Six-state clock model on the fcc lattice, with J₁, J₂, J₃ and J₄

The infinite fcc lattice consists of the integer points (x, y, z) with x + y + z even, with metric R² = x² + y² + z². Each site has an angle φ that is a multiple of 60°, and H = Σ 2J cos(φᵢ − φⱼ), counting each pair once, with couplings labelled by symmetry class.

class | R² | example | pairs per site
1 | 2 | (0,0,0) to (1,1,0) | 6
2 | 4 | (0,0,0) to (2,0,0) | 3
3 | 6 | (0,0,0) to (2,1,1) | 12
4 | 8 | (0,0,0) to (2,2,0) | 6

Bound the ground-state energy per site, E₀, for (J₁, J₂, J₃, J₄) = (4, −3, −1, −2), (5, 1, −1, 1) and (−4, −2, 1, 1).

With spatial averages C = ⟨2cos(φᵢ − φⱼ)⟩, the energy per site is E = 6J₁C₁ + 3J₂C₂ + 12J₃C₃ + 6J₄C₄. An inequality that holds in every state of a small cluster can be averaged over all the cluster's symmetry images. That makes it a linear constraint on these moments in any configuration, periodic or not. Below, a, b, c, … are the values on a cluster's sites, in order, and brackets give the classes of their pairs. Each step adds a constraint that the last optimum violates, and minimizes E again. The steps were picked from a wider search, with the final certificate known.

For (4, −3, −1, −2), E = 24C₁ − 9C₂ − 12C₃ − 12C₄. Term by term, E ≥ −114 at the moments (C₁, C₂, C₃, C₄) = (−2, 2, 2, 2).
On the right triangle a (0,0,0), b (2,2,0), c (1,0,1) [ac in class 1; bc in 3; ab in 4], with [ab] for 2cos(a − b), −2[ab] + [ac] − [bc] ≥ −4 in all 6³ states, so L₁ = 4 + C₁ − C₃ − 2C₄ ≥ 0. It was −4 at the last optimum; now linear programming gives E ≥ −90 at (−2, 2, 2, 0).
On the equilateral triangle a (0,0,0), b (1,1,0), c (1,0,1) [all pairs in class 1], [ab] + [ac] + [bc] ≥ −3 in all 6³ states, so L₂ = 1 + C₁ ≥ 0. It was −1; now E ≥ −72 at (−1, 2, 2, 1/2).
On (0,0,0), (2,0,0), (0,1,1) [ac in 1; ab in 2; bc in 3], −2[ab] + [ac] − [bc] ≥ −4 in all 6³ states, so L₃ = 4 + C₁ − 2C₂ − C₃ ≥ 0. It was −3; now E ≥ −117/2 at (−1, 1/2, 2, 1/2).
On (2,0,0), (1,1,0), (0,−1,1) [ab in 1; ac, bc in 3], 2[ab] − 3[ac] − 3[bc] ≥ −8 in all 6³ states, so L₄ = 4 + C₁ − 3C₃ ≥ 0. It was −3; now E ≥ −57 at (−1, 1, 1, 1).
On the regular tetrahedron a (0,0,0), b (1,1,0), c (1,0,1), d (0,1,1) [all pairs in class 1], [ab] + [ac] + [ad] + [bc] + [bd] + [cd] ≥ −4 in all 6⁴ states, so L₅ = 2 + 3C₁ ≥ 0. It was −1; now E ≥ −158/3 at (−2/3, 10/9, 10/9, 10/9).
On the rectangle a (0,0,0), b (2,0,0), c (0,1,1), d (2,1,1) [ac, bd in 1; ab, cd in 2; ad, bc in 3], −[ab] + [ac] − [ad] − [bc] + [bd] − [cd] ≥ −4 in all 6⁴ states, so L₆ = 2 + C₁ − C₂ − C₃ ≥ 0. It was −8/9; now E ≥ −50 at (−2/3, 2, −2/3, 2).
The certificate is E + 50 = 3L₁ + 4L₅ + 9L₆ + 6(2 − C₄), in which no term is negative. From above, a search of periodic cells suggests φ = 300° where y ≡ 0 mod 2; otherwise φ = 120° (2-site cell). Per cell 2cos(φᵢ − φⱼ) sums to −8 over 12, 12 over 6, −16 over 24 and 24 over 12 pairs, which matches the optimum, so E₀ = −50.
Relative to the ordering energy (a uniformly random configuration’s energy minus this one’s), 50, the gap went 128%, 80%, 44%, 17%, 14%, 5.3%, 0, and dropping one constraint reopens it to 11% (L₁), 8.0% (L₅) or 5.3% (L₆). For general couplings the multipliers are 3J₂ − 12J₃ on L₁, 2J₁ + 4J₃ on L₅, −3J₂ on L₆ and 24J₃ − 6J₂ − 6J₄ on (2 − C₄). Varying J₃ alone, the proof holds for −5/4 ≤ J₃ ≤ −3/4.

For (5, 1, −1, 1), E = 30C₁ + 3C₂ − 12C₃ + 6C₄. With L₁ to L₆, E ≥ −154/3 at (−2/3, −2, 10/9, −2).
On the regular tetrahedron a (0,0,0), b (2,2,0), c (2,0,2), d (0,2,2) [all pairs in class 4], [ab] + [ac] + [ad] + [bc] + [bd] + [cd] ≥ −4 in all 6⁴ states, so L₇ = 2 + 3C₄ ≥ 0. It was −4; now E ≥ −130/3 at (−2/3, −2, 10/9, −2/3).
On a (0,0,0), b (1,1,0), c (2,1,1), d (1,2,1), e (0,0,2), add these lines, whose means follow the arrows:
  2([bc] + [bd] + [cd]) − [ab] → 5C₁
  [ae] → C₂
  −([ac] + [ad]) − 2([be] + [ce] + [de]) → −8C₃
Over 6⁵ states the least sum is −8, so L₈ = 8 + 5C₁ + C₂ − 8C₃ ≥ 0. It was −56/9; now E ≥ −34 at (−2/3, −2, 1/3, −2/3).
On a (0,0,0), b (2,0,0), c (1,1,0), d (1,0,1), e (0,1,1), add:
  2([ac] + [ad] + [ae] + [cd] + [ce] + [de]) + [bc] + [bd] → 14C₁
  [ab] → C₂
  [be] → C₃
Over 6⁵ states the least sum is −8, so L₉ = 8 + 14C₁ + C₂ + C₃ ≥ 0. It was −3; now E ≥ −30 at (−2/3, 2/3, 2/3, −2/3).
The certificate is E + 30 = (1/5)L₆ + 2L₇ + (5/3)L₈ + (23/15)L₉. Take φ = 180° where 2x + z ≡ 0, 1 mod 4; otherwise φ = 0° (4-site cell). Per cell 2cos(φᵢ − φⱼ) sums to −16 over 24, 8 over 12, 32 over 48 and −16 over 24 pairs, which matches the optimum, so E₀ = −30.
Relative to the ordering energy, 30, the gap went 71%, 44%, 13%, 0, and dropping one constraint reopens it to 27% (L₇), 31% (L₈) or 13% (L₉). Dropping just L₆ costs nothing. As C₃ = 2/3 − (1/15)L₆ − (1/9)L₈ + (2/45)L₉, any configuration within ε of E₀ has 2/3 − (1/3)ε ≤ C₃ ≤ 2/3 + (2/69)ε.

For (−4, −2, 1, 1), E = −24C₁ − 6C₂ + 12C₃ + 6C₄. With L₁ to L₉, E ≥ −88 at (2, 2, −2, −2/3).
On (0,0,0), (1,1,0), (2,2,0) [ab, bc in 1; ac in 4], −3[ab] + 2[ac] − 3[bc] ≥ −8 in all 6³ states, so L₁₀ = 4 − 3C₁ + C₄ ≥ 0. It was −8/3; now E ≥ −72 at (2, 2, −2, 2).
On the sites of L₆, −[ab] − [ac] + [ad] + [bc] − [bd] − [cd] ≥ −4 in all 6⁴ states, so L₁₁ = 2 − C₁ − C₂ + C₃ ≥ 0. It was −4; now E ≥ −48 at (2, −2, −2, 2).
On the centred hexagon a (0,1,−1), b (1,2,−1), c (0,0,0), d (1,1,0), e (2,2,0), f (1,0,1), g (2,1,1), add:
  −3([ad] + [bd] + [cd] + [de] + [df] + [dg]) → −18C₁
  2([ae] + [af] + [bc] + [bg] + [cg] + [ef]) → 12C₃
Over 6⁷ states the least sum is −20, so L₁₂ = 10 − 9C₁ + 6C₃ ≥ 0. It was −20; now E ≥ −36 at (10/9, 8/9, 0, −2/3).
On a (0,0,0), b (1,1,0), c (2,2,0), d (1,0,1), e (0,1,1), f (2,0,2), g (0,2,2), add:
  3([bd] + [be] + [de]) − 6([bc] + [df] + [eg]) − 9([ab] + [ad] + [ae]) → −36C₁
  −5([bf] + [bg] + [cd] + [ce] + [dg] + [ef]) → −30C₃
  12([ac] + [af] + [ag]) + 7([cf] + [cg] + [fg]) → 57C₄
Over 6⁷ states the least sum is −58, so L₁₃ = 58 − 36C₁ − 30C₃ + 57C₄ ≥ 0. It was −20; now E ≥ −34 at (4/3, 1, 1/3, 0).
The certificate is E + 34 = (3/10)L₁₀ + 6L₁₁ + (3/2)L₁₂ + (1/10)L₁₃. Take φ = 300° where z ≡ 0 mod 6; φ = 240° for 1; φ = 180° for 2; φ = 120° for 3; φ = 60° for 4; otherwise φ = 0° (6-site cell). Per cell 2cos(φᵢ − φⱼ) sums to 48 over 36, 18 over 18, 24 over 72 and 0 over 36 pairs, which matches the optimum, so E₀ = −34.
Relative to the ordering energy, 34, the gap went 159%, 112%, 41%, 5.9%, 0, and dropping one constraint reopens it to 0.93% (L₁₀), 21% (L₁₁), 41% (L₁₂) or 5.9% (L₁₃). The simpler choice of φ = 300° where z ≡ 0 mod 4; φ = 180° for 3; φ = 120° for 2; otherwise φ = 0° (4-site cell) has moments (2/3, 2/3, −2/3, −2/3), so the certificate's nonzero terms are L₁₀ = 4/3 and L₁₃ = 16, and it lies (3/10)·(4/3) + (1/10)·16 = 2 above the lower bound.

The searches whose results were kept took 0.7 s.